Band bottom of a face-centred orthorhombic array of quantum dots with space group Fddd

A particle in the infinite continuum has H = −∇²/(4π²) + V. The cell is spanned by perpendicular vectors of lengths 1, 1.25 and 1.5, with extra translations (0, 1/2, 1/2), (1/2, 0, 1/2) and (1/2, 1/2, 0). With centres in fractional coordinates, V = −1.5 in balls of radius 0.13 centred at (0.05, 0, 1/4), (0.05, 1/4, 0), (0.2, 0, 0), (0.2, 1/4, 1/4), (0.3, 0, 1/2), (0.3, 1/4, 3/4), (0.45, 0, 1/4) and (0.45, 1/4, 0); and V = 0 elsewhere. Bound its least energy E₀.

Bounds are rounded outwards (lower ones down, upper ones up), and each term in a sum's upper bound is rounded up. Percentage widths come from the printed numbers.

The balls fill f = 32×(4π/3)×0.13³/1.875 ≈ 0.1570606 of the cell. So ⟨V⟩ ≈ −0.235591, its variance is σ² ≈ 0.2979, and −1.5 ≤ E₀ ≤ −0.2355. Wave vectors are listed in the reciprocal basis, so exp(2πi G·r) is periodic for integers G = (h, j, l) that are all even or all odd, and |G|² = h² + 0.64j² + (4/9)l². The ground state is periodic, and every wave but the constant has kinetic energy t = |G|² ≥ 16/9. Temple's bound is ⟨V⟩ − σ²/(16/9 − 1.5 − ⟨V⟩) ≥ −0.816. Capping all those t at 16/9 lowers H to 16/9 + V minus 16/9 times the projector on the constant. So E is a lower bound if 16/9 + V − E is positive, with harmonic mean at least 16/9. At E = −0.5231 that mean is 1/(0.1570606/(16/9 − 0.9769) + 0.8429394/(16/9 + 0.5231)) ≈ 1.77788.

The Fourier coefficients are V(G) = V f F S, where F = 3(sin x − x cos x)/x³ at x = 2π|G| × radius, and S is the mean of exp(−2πi G·r) over the centres. Let w sum |V(G)|² over a set of equivalent G, so that by Parseval the w total σ². Among the first shells, it vanishes for (0, 0, 2), (0, 2, 0), (2, 0, 0), (0, 2, 2), (2, 0, 2) and (2, 2, 0). Off the constant, H ≥ t − 1.5, so by the Schur complement any E below 5/18 with Σ w/(t − 1.5 − E) ≤ ⟨V⟩ − E is a lower bound. Try E = −0.2941, with F and w calculated from unrounded values:

G | count | t | x | F | S | w | w/(t − 1.2059) ≤
(1, 1, 1) | 8 | 469/225 | 1.18 | 0.868 | −0.155 | 0.00798 | 0.00909
(1, 1, 3) | 8 | 5.64 | 1.94 | 0.671 | 0.155 | 0.00477 | 0.00108

The remaining 0.28515, or 96% of σ², has t ≥ 64/9 and adds at most 0.04829. The total, 0.05846, is under ⟨V⟩ − E ≥ 0.05850, so E₀ ≥ −0.2941, which beats −0.5231.

In real space, cut out a ball of radius 0.173 around each dot, with a free (Neumann) wall, which can only lower the energy. These don't overlap, and H ≥ 0 between them. At E = −0.6586 the radial solution sin(qr)/r has q ≈ 5.763, no node, and u′/u ≈ −1.496 at r = 0.13. The outer solution, with decay rate 5.099 and no slope at the wall, has the lower value −1.497 there. Joined, they make a positive u with Hu ≥ Eu, so E₀ ≥ −0.6586, which is no better than −0.2941.

Now keep all waves below t = Λ, and write [g] for a function's matrix in them. Schur's bound subtracts ([V²] − [V]²)/(Λ − 1.5 − E) from [V]. Capping the kinetic energy at Λ replaces [V] by [1/(Λ + V − E)]⁻¹ − Λ + E, since a positive g is at least [1/g]⁻¹. Either way, E is a lower bound if t plus that matrix has no eigenvalue below E.

waves | Λ | Ritz (upper) | Schur | capped | width/(⟨V⟩ − E₀) | time
1 | 16/9 | −0.23 | −0.59 | −0.53 | 972% | 5 ms
13 | 4 | −0.239 | −0.345 | −0.336 | 314% | 5 ms
53 | 9.67 | −0.257 | −0.280 | −0.278 | 68% | 10 ms
155 | 18.6 | −0.2652 | −0.2710 | −0.2708 | 18% | 45 ms
399 | 34.8 | −0.2659 | −0.2685 | −0.2684 | 8.1% | 0.3 s
997 | 64.0 | −0.26647 | −0.26741 | −0.26740 | 3.0% | 3.5 s

So −0.26740 ≤ E₀ ≤ −0.26647. The table's percentages take ⟨V⟩ − E₀ as 0.030879. From 155 waves on, the width falls about as Λ^−1.5. The Ritz state has kinetic energy 0.034, and 20% of its weight in the balls, which fill 16%.

Second-order perturbation theory has Σw/t ≈ 0.00383 + 0.00085, plus at most 0.04010. Its energy, in [−0.2804, −0.2402], isn't placed on either side of E₀ by these bounds.

At other strengths:

V scaled by | ⟨V⟩ | capped, one wave | E₀ from 399 waves
−1 | 0.2356 | 0.1331 | [0.2085, 0.2105]
0.25 | −0.0589 | −0.0711 | [−0.06081, −0.06066]
1 | −0.2356 | −0.5231 | [−0.2684, −0.2659]
4 | −0.9424 | −4.5875 | [−1.631, −1.577]